Casimir bounds for Mn₄Fe₃ as a 7-site fragment of the body-centred cubic lattice

Sites 1, 3, 5, 6 are Mn²⁺ (s = 5/2); sites 2, 4, 7 are Fe³⁺ (s = 5/2). H = Σ J Sᵢ·Sⱼ over 8 bonds (model values, cm⁻¹):
J = 10 on 2–5, 2–6, 4–5, 4–6, 5–7, 6–7
J = 2 on 1–5, 3–6
Bound E₀, the lowest of its 279,936 energies, by splitting H into solvable pieces.

Bounds are rounded outwards (lower ones down, upper ones up). Gaps, the slack and its shares come from the printed numbers.

If H is a sum of pieces, E₀ is at least the sum of their lowest eigenvalues. S(A) sums the spins on the sites A, so S(A)² = Σ s(s+1) + 2Σ Sᵢ·Sⱼ. Two such spins of sizes a and b, coupled to c (written a ⊗ b → c), have S(A)·S(B) = [c(c+1) − a(a+1) − b(b+1)]/2. Images are under the 12 symmetries generated by (4 7), (1 3)(5 6) and (2 4).

Minimizing each bond, E₀ ≥ −2×2×(5/2)×(5/2 + 1) − 6×10×(5/2)×(5/2 + 1) = −560. That would need S₅·S(1,2,4,7) = −4×8.75 = −35, below its minimum −27.5.

A star is a site with some of its neighbours. A linear program shares the couplings among stars:
  2 S₅·S(1,2,4,7) ≥ −2×(5/2)×(10 + 1) = −55; likewise S₆·S(2,3,4,7)
  8 S₅·S(2,4,7) ≥ −8×(5/2)×(15/2 + 1) = −170; likewise S₆·S(2,4,7)
Pairs in several pieces get their full J: 8 + 2 = 10 on 2–5 (and pairs equivalent by symmetry). So E₀ ≥ −2×55 − 2×170 = −450. Bicliques such as S(5,6)·S(2,4,7) gain nothing.

Any state's mean energy bounds E₀ from above. A collinear state with 5, 6 down satisfies every bond and gives −6×62.5 − 2×12.5 = −400. In a coupled state Sᵢ acts as gᵢS(A) (projection theorem), with g = 1 at first. Joining A to B adds the energy K times the product S(A)·S(B), where K = Σ J gᵢgⱼ over the bonds between them:
  Align S(1,3) to 5: g = 1/2.
  Align S(2,4,7) to 15/2: g = 1/3.
  Align S(5,6) to 5: g = 1/2.
  S(2,4,7) with S(5,6), 15/2 ⊗ 5 → 5/2: product (8.75 − 63.75 − 30)/2 = −42.5, K = 6×10×(1/3)×(1/2) = 10, energy −425; g scales by (63.75 − 42.5)/8.75 = 17/7 and −10/7.
  S(1,3) with S(2,4,5,6,7), 5 ⊗ 5/2 → 15/2: product (63.75 − 30 − 8.75)/2 = 12.5, K = 2×2×(−5/7)×(1/2) = −10/7, energy −125/7.
So E₀ ≤ −425 − 125/7 = −3100/7, with S = 15/2.

method | certified E₀ | relative gap to −445.401
8 bonds | ≥ −560.00 | 26%
+ 25 stars | ≥ −450.00 | 1.0%
+ 4 bicliques | ≥ −450.00 | 1.0%
+ mixtures of S(A)², S(B)², S(A)·S(B) (<0.1 s) | ≥ −450.00 | 1.0%
SDP, ⟨O†O⟩ ≥ 0 for O linear in the spins (7 moments, <0.1 s) | ≥ −560.01 | 26%
SDP, O quadratic (54 moments, <0.1 s) | ≥ −445.476 | 0.017%
collinear | ≤ −400.00 | 10%
coupled | ≤ −442.85 | 0.57%
matrix-product state (36 multiplets kept, S = 15/2, 1 s) | ≤ −445.401 | 0

Uncertified ⟨Sᵢ·Sⱼ⟩, averaged over images, in the matrix-product state (coupled state in brackets): −5.58 (−4.46) on 1–5, −7.05 (−7.08) on 2–5. The last split's slack, −445.401 + 450 = 4.599, divides among its pieces by how far their means in that state (from unrounded correlations) exceed their minima:
piece | mean | minimum | share with images
2 S₅·S(1,2,4,7) | −53.47 | −55 | 67%
8 S₅·S(2,4,7) | −169.23 | −170 | 33%